Closed-walk bounds for the Γ-matrix Kitaev model on the J₁–J₂ Lieb lattice, K = (1, 1)

Eight-level systems, each with seven anticommuting Hermitian matrices Γ that square to 1, sit on the infinite J₁–J₂ Lieb lattice. Its 2D cell has three sites (A1, A2, B), and B(0,1) is B shifted by (0,1) cells. Each cell's eight bonds form two symmetry classes:
class 1, K₁ = 1: A1–B, A1–B(0,1), A2–B, A2–B(1,0) (first neighbours, making a connected net)
class 2, K₂ = 1: A1–A2, A1–A2(−1,0), A1–A2(0,1), A1–A2(−1,1) (second neighbours, making a connected net)
A site uses a different Γ for each of its bonds in H = Σ K ΓᵢΓⱼ. Bound the ground-state energy per site, e, without assuming a flux sector.

Bounds are rounded outwards (lower ones down, upper ones up), and any percentage after “over” down. Gaps come from the printed bounds.

Kitaev's mapping turns H into free Majorana fermions with conserved bond signs uᵢⱼ = −uⱼᵢ = ±1. For the best signs, e = −⟨|ε|⟩/2, averaged over the eigenvalues ε of Mᵢⱼ = iKuᵢⱼ. Row sums show |ε| ≤ 6. The moments μₙ = ⟨εⁿ⟩ count closed walks, and odd loops cancel against their reverses. Let w₁, w₂, w₃, w₄, w₅, w₆, w₇ be the mean product of iu around these loops, from −1 (π flux) to 1:
w₁: A1–A2–B–A2(−1,0), four squares a cell
w₂: A1–A2(0,1)–A1(0,1)–A2(−1,1), one square a cell
w₃: A1–A2–A1(1,0)–A2(0,1), one square a cell
w₄: A1–A2(−1,0)–B–A2–A1(1,0)–A2(0,1), eight hexagons a cell
w₅: A1–A2–A1(1,−1)–A2(1,0)–A1(1,0)–A2(0,1), four hexagons a cell
w₆: A1–B–A2–B(1,0)–A1(1,0)–A2(0,1), four hexagons a cell
w₇: A1–B–A2–A1(1,0)–B(1,1)–A2(0,1), two hexagons a cell
With ΣK² = 6 at A1 and 4 at B,
  μ₂ = 16/3
  μ₄ = 160/3 + (32/3)w₁ + (8/3)w₂ + (8/3)w₃
  μ₆ = 1912/3 + 272w₁ + 80w₂ + 80w₃ + 32w₄ + 16w₅ + 16w₆ + 8w₇
  μ₈ = 8320 + (16448/3)w₁ + (5312/3)w₂ + 1760w₃ + (3584/3)w₄ + (1984/3)w₅ + 512w₆ + 256w₇ + 1264v
where −1 ≤ v ≤ 1 averages the 189 further loops a cell that 8 steps can trace.

Cauchy–Schwarz gives e ≥ −√μ₂/2 ≥ −1.1548. An even polynomial that touches t = |ε| from above at 2 and 3 uses more:
  1116 + 583t² − 32t⁴ + t⁶ − 1500t = (t − 2)²(t − 3)²(31 + 10t + t²) ≥ 0.
Averaging gives 1500⟨|ε|⟩ ≤ 3156 − (208/3)w₁ − (16/3)w₂ − (16/3)w₃ + 32w₄ + 16w₅ + 16w₆ + 8w₇, which is at most 3308, at w₁ = −1, w₂ = −1, w₃ = −1, w₄ = 1, w₅ = 1, w₆ = 1 and w₇ = 1. So e ≥ −827/750 > −1.1027.

For a trial sector, take u = 1 along each bond as listed, but −1 on A2–B(1,0), A1–A2(0,1), A1–A2(−1,1), A1(0,1)–B(0,2) and A2(0,1)–B(1,1), repeated by (1,1) and (1,−1). Then w₁ = −1, w₂ = 1, w₃ = −1, w₄ = 1, w₅ = −1, w₆ = 1 and w₇ = 1, and this sector has μ₄ = 128/3 and μ₆ = 1216/3. Hölder's inequality gives e ≤ −√(μ₂³/μ₄)/2 ≤ −0.9428, and polynomials under |ε| of degree 8 and 60 give −1.0576 and −1.0786. An uncertified band sum is −1.0787.

Any even polynomial above |ε| on [0, 6] bounds e from below once every loop is given its worst flux. A linear program picks one of each degree, and Sturm's theorem checks it. The last two columns describe the uncertified optimum, and like the gap they use the loop relations.
degree | loop types | e ≥ | with loop relations | relative gap to −1.0786 | touches at t | w₁, w₂, w₃, w₄
2 | 0 | −1.1548 | −1.1548 | 7.1% | 2.3 | –
4 | 3 | −1.1405 | −1.1317 | 4.9% | 2.2, 6.0 | −1, 1, −1
6 | 7 | −1.0984 | −1.0835 | 0.45% | 1.5, 3.2 | −1, 1, −1, 1
8 | 44 | −1.0984 | −1.0828 | 0.39% | 1.5, 3.2, 6.0 | −1, 1, −1, 1
10 | 250 | −1.0984 | −1.0798 | 0.11% | 1.4, 2.7, 3.4 | −0.99, 1.00, −0.99, 1.00
Two loops of type 1 merge into one of type 2, whose sign is their product. That relation requires −2w₁ − w₂ ≤ 1. Without the relations, the optimum at degree 4 has w₁ = −1 and w₂ = −1, which makes the left side 3.

The best lower bound is the table's entry for degree 10 with loop relations, from a separate polynomial that isn't printed. So −1.0798 ≤ e ≤ −1.0786. At degree 10 with the loop relations, w₁ ≥ −0.93 would force e ≥ −1.0785, so over 96% of those squares have π flux; and w₂ ≤ 0.86 would force e ≥ −1.0785, so over 93% of those squares have zero flux; and w₃ ≥ −0.87 would force e ≥ −1.0784, so over 93% of those squares have π flux. Only w₁, w₂ and w₃ were tested in this way.